A four-state model of the dipole moment μ_z of cyclopentadienone, bounded by hand

Cyclopentadienone, C₅H₄O, is the planar ring C(O)–CH–CH–CH–CH, numbered 1 to 5 in that order, with O6 on C1. The ring atoms lie on a circle in the yz plane, with z pointing from its centre to C1 and numbers increasing from +z towards +y, and outside bonds are radial. Its bonds, and their symmetric copies, are C1–C2 = 1.51, C2–C3 = 1.35, C3–C4 = 1.49, C1–O6 = 1.21 and C–H = 1.09 Å. Take the Coulomb Hamiltonian Ĥ of 6 π electrons (36 more are frozen) in 6 orbitals: π₁² π₂² π₃² of Hartree–Fock (RHF) in cc-pVDZ, and the 3 virtual π combinations closest to the STO-3G space. A is the dipole moment μ_z, Σqz over all charges q, about the centre of nuclear charge (in D).

Keep only the RHF determinant Φ and the normalized parts π₂² → π₄² of ĤΦ, π₂ → π₄ of AΦ and π₂ π₃ → π₄ π₅ of ĤΦ. In that order, rounding defines a finite model. With rows separated by semicolons, the energy above Φ's, in 0.01 Eh, is
H = [0, 7, 0, 9; 7, 66, −1, −5; 0, −1, 39, −3; 9, −5, −3, 87],
and A = −3.653 + 0.1B, with
B = [0, 0, 61, 0; 0, −14, 61, 0; 61, 61, −7, 32; 0, 0, 32, 11].
Enclose ⟨B⟩ in the lowest eigenvector ψ of H, whose eigenvalue is E₀. Bounds are rounded outwards.

The bounds on s² and 2sΔ, and the second proof's energy U, are rounded up before they are used. Widths and the percentage come from the printed numbers.

Without its first row and column, H has Gershgorin discs that start at 66 − 1 − 5 = 60, 39 − 1 − 3 = 35 and 87 − 5 − 3 = 79. By interlacing, its second eigenvalue is at least β = 35. The discs of B give −161 ≤ B ≤ 147. A trial vector with mean energy U and variance σ² is within an angle of ψ whose sine s obeys s² ≤ σ²/(σ² + (β − U)²). If B has mean b and variance Δ² in it, splitting ψ along and across it gives b − 2sΔ − s²(b + 161) ≤ ⟨B⟩ ≤ b + 2sΔ + s²(147 − b).

Φ itself has U = b = 0, σ² = 7² + 9² = 130 and Δ² = 61² = 3721. So s² ≤ 130/(130 + 35²) ≈ 0.0960, 2sΔ ≤ 37.9, and ⟨B⟩ lies in [−54, 53].

First-order perturbation theory gives (1, −7/66, 0/39, −9/87), and 20 times that rounds to v = (20, −2, 0, −2). Then v·v = 408, Hv = (−32, 18, 8, 16) and Bv = (0, 28, 1034, −22), so U = −708/408 ≈ −1.73529, σ² = 1668/408 − U² ≈ 1.0770, b = −12/408 ≈ −0.029 and Δ² = 1070424/408 − b² ≈ 2624. So s² ≤ 1.0770/(1.0770 + 36.735²) ≈ 0.000798, 2sΔ ≤ 2.90, and ⟨B⟩ lies in [−3.1, 3.0].

Correcting each entry but the first by its residual over H_ii − U gives (20, −2 − 14.5/67.7, −8/40.7, −2 − 12.5/88.7), and 5 times that rounds to v = (100, −11, −1, −11). Then v·v = 10243, Hv = (−176, 30, 5, 1) and Bv = (−61, 93, 5084, −153), so U = −17946/10243 ≈ −1.7520258, σ² = 31902/10243 − U² ≈ 0.044923, b = −10524/10243 ≈ −1.027 and Δ² = 25882835/10243 − b² ≈ 2526. So s² ≤ 0.044923/(0.044923 + 36.752²) ≈ 3.33×10⁻⁵, 2sΔ ≤ 0.581, and ⟨B⟩ lies in [−1.7, −0.4].

A second proof needs no gap. If H + λB − L is positive, its mean in ψ gives λ⟨B⟩ ≥ L − E₀ ≥ L − U, with U = −1.75202 from the last v. Each L is just under the lowest eigenvalue of H + λB, found numerically, at the best of 12 round λ of each sign. For λ = 0.002 and L = −1.75501 that matrix is [1.75501, 7, 0.122, 9; 7, 67.72701, −0.878, −5; 0.122, −0.878, 40.74101, −2.936; 9, −5, −2.936, 88.77701]. Eliminating from the last row up, exactly but shown rounded, leaves [0.842612, 7.506888, 0.419645; 7.506888, 67.445406, −1.043358; 0.419645, −1.043358, 40.643912], then [0.838279, 7.517661; 7.517661, 67.418622], and finally 0.838279 − 7.517661²/67.418622 ≈ 6×10⁻⁶. All pivots are positive, so ⟨B⟩ ≥ (−1.75501 + 1.75202)/0.002 = −1.495.

For λ = −0.002 and L = −1.7506 that matrix is [1.7506, 7, −0.122, 9; 7, 67.7786, −1.122, −5; −0.122, −1.122, 40.7646, −3.064; 9, −5, −3.064, 88.7286]. Eliminating from the last row up, exactly but shown rounded, leaves [0.837704, 7.507165, 0.18879; 7.507165, 67.496842, −1.294661; 0.18879, −1.294661, 40.658793], then [0.836827, 7.513176; 7.513176, 67.455617], and finally 0.836827 − 7.513176²/67.455617 ≈ 1×10⁻⁵. All pivots are positive, so ⟨B⟩ ≤ (−1.7506 + 1.75202)/(−0.002) = −0.71.

The second proof's interval is 1.7 times narrower than the first proof's best. Together they put ⟨B⟩ in [−1.495, −0.71], and this model's ⟨A⟩ in [−3.8025, −3.724] D. Diagonalization (uncertified) gives E₀ = −1.75255, a second eigenvalue of 38.8 against β = 35, and ⟨B⟩ = −1.104, of whose size the width is 71%. With all ¹A₁ states of these orbitals, ⟨A⟩ would be −3.00; the bounds cover neither the truncation nor the rounding.